Stacking of close-packed layers, with J₁, J₂, J₃ and K

An infinite stack of close-packed layers has each layer in position A, B or C, unlike the one below. Let σᵢ = +1 if the step to layer i is A→B, B→C or C→A, and −1 otherwise. The energy is the sum over i of w = −J₁σᵢ₋₁σᵢ − J₂σᵢ₋₂σᵢ − J₃σᵢ₋₃σᵢ − Kσᵢ₋₃σᵢ₋₂σᵢ₋₁σᵢ. Bound the least energy per layer, E₀, over all sequences, for (J₁, J₂, J₃, K) = (−4, −8, −1, −6), (1, 1, 1, −2) and (1, 2, −1, −1).

Call a layer h if its two neighbours have the same position, and c otherwise. Then σ changes sign exactly at the h layers, so the letters fix every term. A sequence is a walk v → v′ on 4 states, the last two symbols, and w(x) is the cost of appending x. For any function u, u(v′) − u(v) telescopes, so E₀ ≥ min [w + u(v′) − u(v)] over all steps. Any cycle's mean cost is an upper bound, and the best u reaches the minimum mean cycle.

For (−4, −8, −1, −6), no step is cheaper than appending h to cc, so E₀ ≥ −4 − 8 − 1 − 6 = −19. Howard's policy iteration chooses one step p from each state, at first the cheapest. It keeps the best cycle, reroutes the states that miss it, and solves u(v) = w − (cycle mean) + u(v′) along p. The next round takes the steps of least w + u(v′). The table gives each round's p, after rerouting, and its u.

v | w(c) | w(h) | p₁ | u₁ | p₂ | u₂
cc | 19 | −19 | h | −14 | h | 0
ch | 1 | −1 | h | 0 | h | 13
hc | 5 | −5 | h | 0 | c | 11
hh | −9 | 9 | c | −4 | c | 8

Gaps are relative to the full range of the energy per layer, from the minimum to the maximum mean cycle, 25.
Round 1: repeating (hch) = 9R gives E₀ ≤ −5. The worst step, hc → cc, gives E₀ ≥ 5 − 14 = −9, a gap of 16%.
Round 2: repeating (hhcc) = 12R gives E₀ ≤ −6. Take u = u₂. Then no excess Δ = w + u(v′) − u(v) + 6 is negative:

v | u | Δ(c) | Δ(h)
cc | 0 | 25 | 0
ch | 13 | 5 | 0
hc | 11 | 0 | 3
hh | 8 | 0 | 15

Δ vanishes along hh → hc → cc → ch → hh, which repeats (cchh), the polytype 12R with layers ABCACABCBCAB, so E₀ = K = −6. No other cycle ties. A cheapest fault, …(cchh) chh (cchh)…, pays 3 on hc → ch. Now vary K alone. As E₀ is concave, certificates at the crossings and limits (not shown) prove the whole table.

a ground state | E₀ | range
(cchh) = 12R | K | K ≤ −9/2
(chh) = 9R | (K − 9)/3 | −9/2 ≤ K ≤ −15/4
(ch) = 4H | −8 − K | K ≥ −15/4

For (1, 1, 1, −2), no step is cheaper than appending h to ch, so E₀ ≥ 1 − 1 − 1 − 2 = −3.

v | w(c) | w(h) | p₁ | u₁ | p₂ | u₂
cc | −1 | 1 | c | 0 | h | 0
ch | 3 | −3 | h | −6 | h | −3
hc | −3 | 3 | c | −2 | c | −1
hh | −3 | 3 | c | −4 | c | −2

Gaps are relative to the full range, 5.
Round 1: repeating (c) = 3C gives E₀ ≤ −1. The worst step, cc → ch, gives E₀ ≥ 1 − 6 = −5, a gap of 80%.
Round 2: repeating (hhcc) = 12R gives E₀ ≤ −2. Take u = u₂. Then no excess Δ = w + u(v′) − u(v) + 2 is negative:

v | u | Δ(c) | Δ(h)
cc | 0 | 1 | 0
ch | −3 | 7 | 0
hc | −1 | 0 | 3
hh | −2 | 0 | 5

Δ vanishes along hh → hc → cc → ch → hh, which repeats (cchh), the polytype 12R with layers ABCACABCBCAB, so E₀ = K = −2. No other cycle ties. A cheapest fault, …(cchh) ccchh (cchh)…, pays 1 on cc → cc. Now vary J₂ alone.

a ground state | E₀ | range
(ch) = 4H | 2 + J₂ | J₂ ≤ −5
(chh) = 9R | (J₂ − 4)/3 | −5 ≤ J₂ ≤ −2
(cchh) = 12R | −2 | −2 ≤ J₂ ≤ 2
(c) = 3C | −J₂ | J₂ ≥ 2

For (1, 2, −1, −1), no step is cheaper than appending c to hc, so E₀ ≥ −1 − 2 − 1 − 1 = −5.

v | w(c) | w(h) | p₁ | u₁
cc | −1 | 1 | c | 0
ch | 1 | −1 | c | −2
hc | −5 | 5 | c | −4
hh | 1 | −1 | c | −2

Round 1: repeating (c) = 3C gives E₀ ≤ −1. Take u = u₁. Then no excess Δ = w + u(v′) − u(v) + 1 is negative:

v | u | Δ(c) | Δ(h)
cc | 0 | 0 | 0
ch | −2 | 0 | 0
hc | −4 | 0 | 8
hh | −2 | 0 | 0

Δ vanishes along cc → cc, which repeats (c), the polytype 3C with layers ABC, so E₀ = −J₁ − J₂ − J₃ − K = −1. Other cycles, such as (h) = 2H, (cch) = 6H and (cchh) = 12R, have no excess either. In all, 7 steps on 4 states lie on such cycles. The largest eigenvalue of their adjacency matrix is the root 1.7549 of x³ − 2x² + x − 1, whose logarithm, 0.562, is the residual entropy per layer. Now vary J₂ alone.

a ground state | E₀ | range
(ch) = 4H | 1 + J₂ | J₂ ≤ −4
(cch) = 6H | (J₂ − 5)/3 | −4 ≤ J₂ ≤ 2
(c) = 3C | 1 − J₂ | J₂ ≥ 2